The three lowest ³S levels of Be²⁺, with the repulsion screened at κ = 0.3

Two electrons move in continuous space around a fixed nucleus of charge 4. In atomic units,
H = p₁²/2 + p₂²/2 − 4/r₁ − 4/r₂ + exp(−0.3r₁₂)/r₁₂.
The ³S sector has L = 0, even parity and antisymmetry in the positions of 1 and 2. Its continuum starts at E∞ = −8, the 1s energy of Be³⁺. Enclose its lowest levels E₁ ≤ E₂ ≤ E₃, relative to the binding energies Bₖ = E∞ − Eₖ, taking the bound on E₄ from a homotopy.

Bounds and the final ranges are rounded outwards (lower ends down, upper ends up), but Ritz values along the path to the nearest. Gaps, shortfalls and margins come from the printed numbers, unless stated otherwise.

The start. Dropping exp(−0.3r₁₂)/r₁₂ leaves the hydrogenic H(0), whose lowest ³S levels are at least −10.0000 (1s2s), −8.8889 (1s3s), −8.5000 (1s4s), −8.3200 (1s5s), −8.2223 (1s6s), −8.1633 (1s7s), −8.1250 (1s8s), −8.0988 (1s9s) and −8.0800 (1s10s).

The homotopy. H(t) = H(0) + t × exp(−0.3r₁₂)/r₁₂ increases with t, so a lower bound on a level holds for all later t. Each step picks a t at which level j is still under the known bound ρ on level j + 1, and bounds level j by Temple's inequality, Eⱼ ≥ ⟨H⟩ − σ²/(ρ − ⟨H⟩), for a function of 101 terms with variance σ². It starts from H(0)'s level 5, and rounds each bound down:
t | known | ⟨H(t)⟩ | σ² | new
1 | E₅ ≥ −8.2223 | −8.28621 | 2.55e-6 | E₄ ≥ −8.2863
So the index falls from 5 to 4, and that level's Ritz value at t = 1 is −8.2862.

The lowest Ritz values along the path, in the homotopy's space of 101 terms:
t | E₁ | E₂ | E₃ | E₄
0 | −10.0000 | −8.8889 | −8.5000 | −8.3200
0.25 | −9.8748 | −8.8443 | −8.4815 | −8.3110
0.5 | −9.7548 | −8.8022 | −8.4639 | −8.3024
0.75 | −9.6400 | −8.7625 | −8.4473 | −8.2942
1 | −9.5305 | −8.7251 | −8.4315 | −8.2862

Temple and Lehmann. Take the bound on E₄ as ρ = −8.2863. No level lies between E₃ and ρ, so (H − E₃)(H + 8.2863) ≥ 0. Any ψ with ⟨H⟩ < −8.2863 and variance σ² then gives E₃ ≥ ⟨H⟩ − σ²/(−8.2863 − ⟨H⟩). Temple's bound uses the third Rayleigh–Ritz function, and Lehmann's the function that maximizes the right-hand side, among
ψ = P(Ω) exp(−4r₁ − 0.98r₂) + P(Ω − 2) exp(−6r₁ − 6r₂) − (1 ↔ 2),
where each P(n) is any polynomial of degree n in r₁, r₂, r₁₂ (absent for n < 0). The table gives the Ritz upper bound, that function's variance, the two lower bounds, and the gap from Lehmann to Ritz.
Ω | terms | Ritz | σ² | Temple | Lehmann | gap/B₃ | seconds
1 | 4 | 0.32 | 45.6 | – | – | – | 0.03
2 | 10 | −7.41 | 19.7 | – | – | – | 0.04
3 | 21 | −8.420 | 0.169 | −9.7 | −8.489 | 0.16 | 0.1
4 | 38 | −8.43141 | 8.88e-4 | −8.4376 | −8.43179 | 8.8e-4 | 0.3
5 | 63 | −8.431452 | 3.41e-5 | −8.43169 | −8.431518 | 1.5e-4 | 0.6
6 | 97 | −8.431453 | 5.86e-6 | −8.431494 | −8.431467 | 3.2e-5 | 1
7 | 142 | −8.4314530 | 1.05e-6 | −8.4314603 | −8.4314550 | 4.6e-6 | 3
8 | 199 | −8.43145305 | 1.29e-7 | −8.43145394 | −8.43145329 | 5.6e-7 | 5
Up to Ω = 2 the Ritz value exceeds −8.2863, so no lower bound is given. At Ω = 3, by the unrounded values, Lehmann gives up about 0.0045 in ⟨H⟩ to cut σ² from 0.169 to 0.00944. Interval arithmetic certifies −8.43145329 ≤ E₃ ≤ −8.43145305, and the upper bound gives the scale B₃ ≈ 0.4315.

A certificate of 10 terms:
ψ = (1 − 3.13r₂ − 0.161r₁₂ + 1.25r₂² − 0.000795r₁r₁₂ + 0.0577r₁₂² + 0.253r₂³ − 0.00586r₁₂³ − 0.0864r₂⁴) exp(−4r₁ − 0.98r₂) + (0.885r₂r₁₂) exp(−6r₁ − 6r₂) − (1 ↔ 2)
has ⟨H⟩ ≈ −8.43138 and σ² ≈ 4.87e-4. Subtracting 4.87e-4/0.14508 gives E₃ ≥ −8.4348, which is 0.0078 B₃ short of the upper bound. Refitting without each term in turn, with unrounded coefficients, multiplies the shortfall by 7.5, 9.8, 5.5, 3.6, 1.0, 3.4, 2.7, 2.1, 34, 1.8.

Uncertified moments of three trial functions for E₃, where a cusp is the mean logarithmic slope of ψ at contact:
function | Ritz, Ω = 3 | Lehmann, Ω = 3 | Ritz, Ω = 8
⟨r₁⟩ = ⟨r₂⟩ | 3.170 | 3.075 | 3.588
⟨r₁₂⟩ | 5.984 | 5.794 | 6.815
⟨1/r₁₂⟩ | 0.2372 | 0.2590 | 0.1966
cusp in r₁ (Kato's value: −4) | −4.036 | −4.002 | −4.000

Level 2. The lower bound on E₃, rounded down, now serves as ρ = −8.432, with
ψ = P(Ω) exp(−4r₁ − 1.3r₂) + P(Ω − 2) exp(−6r₁ − 6r₂) − (1 ↔ 2).
Ω | terms | Ritz | σ² | Temple | Lehmann | gap/B₂ | seconds
1 | 4 | −7.67 | 21.7 | – | – | – | 0.03
2 | 10 | −8.709 | 0.162 | −9.30 | −8.791 | 0.11 | 0.04
3 | 21 | −8.72497 | 0.00274 | −8.7344 | −8.72590 | 0.0013 | 0.1
4 | 38 | −8.725118 | 1.34e-4 | −8.72558 | −8.72523 | 1.5e-4 | 0.3
5 | 63 | −8.725120 | 1.94e-5 | −8.725187 | −8.725140 | 2.8e-5 | 0.6
6 | 97 | −8.7251206 | 3.38e-6 | −8.725133 | −8.7251246 | 5.5e-6 | 1
7 | 142 | −8.72512064 | 4.69e-7 | −8.7251223 | −8.72512111 | 6.5e-7 | 3
Up to Ω = 1 the Ritz value exceeds −8.432, so no lower bound is given. At Ω = 2, by the unrounded values, Lehmann gives up about 0.0072 in ⟨H⟩ to cut σ² from 0.162 to 0.0237. So −8.72512111 ≤ E₂ ≤ −8.72512064, and the upper bound gives the scale B₂ ≈ 0.7251.

A certificate of 9 terms:
ψ = (1 − 3r₂ − 0.26r₁ − 0.18r₁₂ + 0.33r₁r₂ − 0.12r₁r₁₂ + 0.047r₁₂² + 0.62r₂³ − 0.039r₁r₂²) exp(−4r₁ − 1.3r₂) − (1 ↔ 2)
has ⟨H⟩ ≈ −8.72482 and σ² ≈ 0.00152. Subtracting 0.00152/0.29282 gives E₂ ≥ −8.7301, which is 0.0069 B₂ short of the upper bound. Refitted without each term in turn, the shortfall grows by factors of 24, 120, 1.6, 4.2, 1.7, 1.5, 2.5, 180, 1.3.

Where the slack in E₂ is. By quadrature, each range of the larger distance holds these shares of the Ritz function's probability and variance:
max(r₁, r₂) | probability at Ω = 6 | σ² at Ω = 2 | σ² at Ω = 6
below 0.1 | < 0.1% | 1.7% | 3.2%
0.1 to 0.7 | 0.7% | 51.3% | 36.1%
0.7 to 4 | 51.3% | 43.2% | 56.8%
4 to 10 | 48.0% | 3.8% | 3.9%
above 10 | < 0.1% | < 0.1% | < 0.1%

Level 1. The lower bound on E₂, rounded down, now serves as ρ = −8.726, with
ψ = P(Ω) exp(−4r₁ − 2r₂) + P(Ω − 2) exp(−6r₁ − 6r₂) − (1 ↔ 2).
Ω | terms | Ritz | σ² | Temple | Lehmann | gap/B₁ | seconds
0 | 1 | −8.4 | 24.8 | – | – | – | 0.02
1 | 4 | −9.509 | 0.354 | −9.97 | −9.591 | 0.054 | 0.03
2 | 10 | −9.5301 | 0.00997 | −9.543 | −9.5317 | 0.0010 | 0.04
3 | 21 | −9.530512 | 4.60e-4 | −9.53109 | −9.530606 | 6.1e-5 | 0.1
4 | 38 | −9.5305185 | 2.48e-5 | −9.530550 | −9.530533 | 9.5e-6 | 0.3
6 | 97 | −9.53051869 | 1.16e-6 | −9.5305202 | −9.53051933 | 4.2e-7 | 1
Up to Ω = 0 the Ritz value exceeds −8.726, so no lower bound is given. At Ω = 2, by the unrounded values, Lehmann gives up about 0.0011 in ⟨H⟩ to cut σ² from 0.00997 to 0.00207. So −9.53051933 ≤ E₁ ≤ −9.53051869, and the upper bound gives the scale B₁ ≈ 1.531.

A certificate of 8 terms:
ψ = (r₁₂ + 13r₂² − 1.8r₁r₂ − 2.5r₁² + 1.8r₁r₁₂ − 3r₂³ + r₁²r₂ + 0.78r₂⁴) exp(−4r₁ − 2r₂) − (1 ↔ 2)
has ⟨H⟩ ≈ −9.52914 and σ² ≈ 0.00255. Subtracting 0.00255/0.80314 gives E₁ ≥ −9.5324, which is 0.0012 B₁ short of the upper bound. Refitted without each term in turn, the shortfall grows by factors of 12, 54, 4.2, 2.4, 4.2, 3.3, 1.5, 2.0.

What mattered for E₁. With the space at Ω = 4 restricted in one way at a time, the unrounded bounds lie this far from the unrounded Ritz value at Ω = 6, in units of B₁:
restriction | terms | Ritz above | Lehmann below
full space | 38 | 1.1e-7 | 9.3e-6
without exp(−6r₁ − 6r₂) | 35 | 1.6e-7 | 1.4e-5
no r₁₂ in P | 17 | 9.3e-4 | 0.014
even powers of r₁₂ in P | 24 | 6.9e-5 | 0.0034
P linear in r₁₂ | 28 | 1.4e-5 | 5.6e-4
P quadratic in r₁₂ | 34 | 5.0e-7 | 3.9e-5

What the starting level buys:
start at t = 0 | steps in t | E₄ ≥ | margin over E₃'s upper bound, in B₃
E₄ ≥ −8.32 | none | −8.32 | 0.26
E₅ ≥ −8.2223 | 1 | −8.2863 | 0.34
E₆ ≥ −8.1633 | 1, 1 | −8.2863 | 0.34
E₇ ≥ −8.125 | 1, 1, 1 | −8.2863 | 0.34
E₈ ≥ −8.0988 | 1, 1, 1, 1 | −8.2863 | 0.34
E₉ ≥ −8.08 | 1, 1, 1, 1, 1 | −8.2863 | 0.34

What follows. One unit of energy is about 27.211 eV, and the approximate values come from the lower ends. The last 2 columns show how far each lower bound falls short of the best upper one, divided by that level's scale.
k | Bₖ | ≈ Bₖ in eV | H(0) | Lehmann
1 | 1.53051869 to 1.53051933 | 41.6 | 0.31 | 4.2e-7
2 | 0.72512064 to 0.72512111 | 19.7 | 0.23 | 6.5e-7
3 | 0.43145305 to 0.43145329 | 11.7 | 0.16 | 5.6e-7
The fourth ³S level is bound by at most 0.29.